The anatomy of a DQG certificate for NSN⁻, (11e, 9o)

The model geometry is C2v, with these bond lengths in Å: each N–S 1.52. Angle: N1–S–N2 139°. H is the Coulomb Hamiltonian of 11 electrons in the 9 natural orbitals of a ²A₁ CASSCF/cc-pVTZ solution, with 10 inner orbitals (6 a₁, 1 b₁, 3 b₂) kept full. This finite model is defined by its integrals in double precision, and its lower bounds say nothing about the continuum.

Orbitals (C2v labels; main atomic weights):
1 (a₁): in-plane π(N–S); S 3p 46%, N 2p 46%
2 (b₁): π(N–S); S 3p 65%, N 2p 35%
3 (b₂): σ(N–S); N 2p 71%, S 3p 25%
4 (b₂): nonbonding; N 2p 89%
5 (a₂): nonbonding π; N 2p 95%
6 (a₁): σ*(N–S); N 2p 76%, S 3s 11%
7 (b₁): π*(N–S); N 2p 65%, S 3p 35%
8 (a₁): σ*(N–S); N 2p 44%, S 3p 29%
9 (b₂): σ*(N–S); S 3p 46%, N 2p 27%, non-valence 15%

The determinant Φ with occupations |222221000⟩ and unpaired spins up lies at −506.2985 hartree. E is H's lowest doublet eigenvalue, in millihartree (mEh) from there, and −E will be called the correlation energy. Which spin and symmetry blocks of the D, Q and G conditions carry the lower bound, and which squares hold its slack?

Energy bounds are rounded outwards (lower ones down, upper ones up). The gaps and percentages that follow come from the printed numbers, except the channels' shares in Φ and Ψ, which are rounded to add up to 100%.

⟨H⟩ is linear in the one- and two-electron density matrices (the moments), so its minimum under conditions that every state obeys is a lower bound, here certified in interval arithmetic. The minimizing moments are called the optimum. With annihilators a, occupations n = a†a and their total N, ⟨B†B⟩ ≥ 0 for any linear combination B of monomials aa (D), a†a† (Q) or a†a (G). For aaa (T1) or a†aa (T2), the three-electron terms cancel in ⟨B†B + BB†⟩ ≥ 0. T2′ is ⟨B†B + CC†⟩ ≥ 0, where C is of type a†aa and B adds single annihilators to it. The moments are averaged over the doublet (Φ's and Ψ's below, too), and obey the sum rules ⟨S²⟩ = 3/4 and ⟨X(N − 11)⟩ = 0 for X = 1 or a†a. So the 11 electrons form 35/2 singlet and 75/2 triplet pairs, and the 7 holes 15/2 and 27/2. The singlet operators are P(p,q) = (a_p↑a_q↓ + a_q↑a_p↓)/√2, P(p,p) = a_p↑a_p↓ and C(p,q) = (a†_p↑a_q↑ + a†_p↓a_q↓)/√2, and the triplets are represented by R(p,q) = a_p↑a_q↑ and M(p,q) = a†_p↑a_q↓. Each condition thus splits into a singlet and a triplet channel, which are matrices with a row for each operator.

Full CI (1,524 ²A₁ functions) gives a state Ψ with the leading weights |222221000⟩ 0.873, |222112100⟩ 0.025, |222201200⟩ 0.023, |222111110⟩ 0.0084, |221211110⟩ 0.0070, |222121001⟩ 0.0052 and occupations 1.985, 1.980, 1.964, 1.923, 1.892, 1.037, 0.128, 0.063, 0.029. Another doublet lies only about 51 mEh higher, so an optimum may resemble a mixture of states more than Ψ. Ψ proves E ≤ −166.72 and is numerically exact, so a lower bound's gap to that is its own slack. DQG gives E ≥ −198.2 in 0.2 s, a gap of 31.48 mEh, or 19% of the correlation energy.

The multipliers found write H − L = Σ w B†B, with L the bound and w ≥ 0 in mEh, up to the sum rules and the spin average. So in Φ the squares add up to −L = 198.2 mEh. These are the largest, with the leading terms of each normalized B (all such details are uncertified).
block | terms of B that annihilate Φ | its other terms | w | ⟨B†B⟩ in Φ | product
G singlet B₂ | 0.41 C(5,7) + 0.36 C(3,8) + 0.35 C(6,9) + … | 0.19 C(7,5) + 0.18 C(6,4) + 0.14 C(9,6) + 0.10 C(8,4) + 0.09 C(8,3) + … | 1462 | 0.085 | 124
G singlet A₁ | 0.60 C(1,8) + 0.47 C(3,9) + 0.46 C(2,7) + … | 0.14 C(7,2) + 0.11 C(8,1) + 0.11 C(2,2) − 0.10 C(5,5) + 0.09 C(1,1) + … | 711 | 0.048 | 34.1
Q singlet A₁ | 0.62 P†(1,1) + 0.44 P†(3,3) + 0.43 P†(2,2) + … | 0.13 P†(8,8) + 0.10 P†(7,7) + 0.05 P†(9,9) − 0.03 P†(6,8) | 248 | 0.029 | 7.19
G triplet B₂ | 0.58 M(3,8) + 0.54 M(6,9) + 0.38 M(5,7) + … | −0.10 M(7,5) − 0.08 M(6,4) − 0.06 M(8,3) − 0.06 M(8,4) − 0.05 M(9,6) + … | 189 | 0.023 | 4.35
That is 86% of the sum.

In Ψ they add up to the gap, and the bound would be exact if every B annihilated Ψ. These are the largest there.
block | terms of B that annihilate Φ | its other terms | w | ⟨B†B⟩ in Ψ | product
G singlet B₂ | 0.41 C(5,7) + 0.36 C(3,8) + 0.35 C(6,9) + … | 0.19 C(7,5) + 0.18 C(6,4) + 0.14 C(9,6) + 0.10 C(8,4) + 0.09 C(8,3) + … | 1462 | 0.0032 | 4.68
G singlet A₁ | 0.60 C(1,8) + 0.47 C(3,9) + 0.46 C(2,7) + … | 0.14 C(7,2) + 0.11 C(8,1) + 0.11 C(2,2) − 0.10 C(5,5) + 0.09 C(1,1) + … | 711 | 0.0050 | 3.56
G triplet A₁ | 0.60 M(9,9) + 0.51 M(8,8) − 0.37 M(1,8) + … | 0.04 M(8,1) + 0.03 M(7,2) + 0.02 M(9,3) | 188 | 0.0075 | 1.41
G triplet A₁ | 0.49 M(3,9) + 0.47 M(1,8) − 0.42 M(4,9) + … | 0.07 M(6,6) − 0.05 M(9,3) − 0.05 M(8,1) − 0.05 M(7,2) + 0.04 M(9,4) + … | 346 | 0.0037 | 1.28
That is 35% of the sum.

Each channel's share of those two sums, over all its squares before rounding, and the bound without it:
channel | rows | in Φ | in Ψ | E ≥ without it | factor on the gap
D singlet | 45 | 2% | 3% | −200.2 | ×1.06
D triplet | 36 | < 1% | 2% | −198.3 | ×1.00
Q singlet | 45 | 9% | 16% | −220.7 | ×1.71
Q triplet | 36 | 1% | 4% | −202.1 | ×1.12
G singlet | 81 | 82% | 54% | −1330 | ×37.0
G triplet | 81 | 6% | 21% | −207.8 | ×1.30

Without the G singlet, the optimum violates G, for example on orbitals 3 [σ(N–S)], 4 [nonbonding] and 6, 9 [σ*(N–S)]. Take B₁ = a†₆↑a₄↑, B₂ = a†₆↑a₃↑ and B₃ = a†₆↑a₉↑.
rounded mean of | Ψ | optimum
B₁†B₁ = n₄↑(1−n₆↑) = n₄↑ − n₄↑n₆↑ | 0.474 | 0.301
B₂†B₂ = n₃↑(1−n₆↑) = n₃↑ − n₃↑n₆↑ | 0.476 | 0.273
B₃†B₃ = (1−n₆↑)n₉↑ = n₉↑ − n₆↑n₉↑ | 0.010 | 0.104
B₁†B₂ = (1 − n₆↑)a†₄↑a₃↑ | −0.003 | 0.079
B₁†B₃ = (1 − n₆↑)a†₄↑a₉↑ | −0.017 | −0.214
B₂†B₃ = (1 − n₆↑)a†₃↑a₉↑ | 0.010 | 0.172
For B = B₁ − B₂ + B₃, the last column gives ⟨B†B⟩ = 0.301 + 0.273 + 0.104 − 2×0.079 − 2×0.214 − 2×0.172 = −0.252, against 0.912 in Ψ.

Without the Q singlet, the optimum violates Q, for example on orbital 6 [σ*(N–S)]. For B = a†₆↑a†₆↓, B†B = (1−n₆↑)(1−n₆↓) = 1 − n₆↑ − n₆↓ + n₆↑n₆↓ has the mean 0.007 in Ψ, but −0.061 in that optimum.

Without the G triplet, the optimum violates G, for example on orbitals 8, 9 [σ*(N–S)]. Take B₁ = a†₈↑a₈↓ and B₂ = a†₉↑a₉↓.
rounded mean of | Ψ | optimum
B₁†B₁ = (1−n₈↑)n₈↓ = n₈↓ − n₈↑n₈↓ | 0.020 | 0.004
B₂†B₂ = (1−n₉↑)n₉↓ = n₉↓ − n₉↑n₉↓ | 0.012 | 0.000
B₁†B₂ = a†₈↓a₈↑a†₉↑a₉↓ = a†₈↓a†₉↑a₉↓a₈↑ | −0.001 | −0.007
In the last column B₂ has a mean square of about zero, which by Cauchy–Schwarz leaves no room for such a cross term. For B = B₁ + B₂, ⟨B†B⟩ = 0.004 + 0.000 − 2×0.007 = −0.010, against 0.030 in Ψ.

Without the Q triplet, the optimum violates Q, for example on orbitals 2 [π(N–S)], 4 [nonbonding], 5 [nonbonding π] and 6 [σ*(N–S)]. Take B₁ = a†₅↑a†₆↑ and B₂ = a†₂↑a†₄↑.
rounded mean of | Ψ | optimum
B₁†B₁ = (1−n₅↑)(1−n₆↑) = 1 − n₅↑ − n₆↑ + n₅↑n₆↑ | 0.020 | 0.030
B₂†B₂ = (1−n₂↑)(1−n₄↑) = 1 − n₂↑ − n₄↑ + n₂↑n₄↑ | 0.001 | 0.006
B₁†B₂ = a₆↑a₅↑a†₂↑a†₄↑ = a†₂↑a†₄↑a₆↑a₅↑ | 0.002 | 0.019
In the last column the cross term's size exceeds the Cauchy–Schwarz limit √(0.030×0.006) = 0.013. For B = B₁ − 2B₂, ⟨B†B⟩ = 0.030 + 4×0.006 − 4×0.019 = −0.022, against 0.016 in Ψ.

Dropping a single symmetry block of G gives these lower bounds, and factors on the gap.
symmetry | rows | singlet | triplet
A₁ | 23 | −383 (×6.87) | −203.1 (×1.16)
A₂ | 18 | −204.2 (×1.19) | −199.3 (×1.03)
B₁ | 18 | −208.1 (×1.31) | −199.0 (×1.03)
B₂ | 22 | −1286 (×35.6) | −200.7 (×1.08)

Adding three-index channels to DQG, one at a time:
added | rows | E ≥ | gap closed | seconds
T1 doublet | 240 | −190.4 | 25% | 0.3
T1 quartet | 84 | −192.0 | 20% | 0.2
T2′ doublet | 738 | −169.05 | 93% | 2.6
T2′ quartet | 324 | −187.4 | 34% | 0.5
all four | 1386 | −169.04 | 93% | 3.3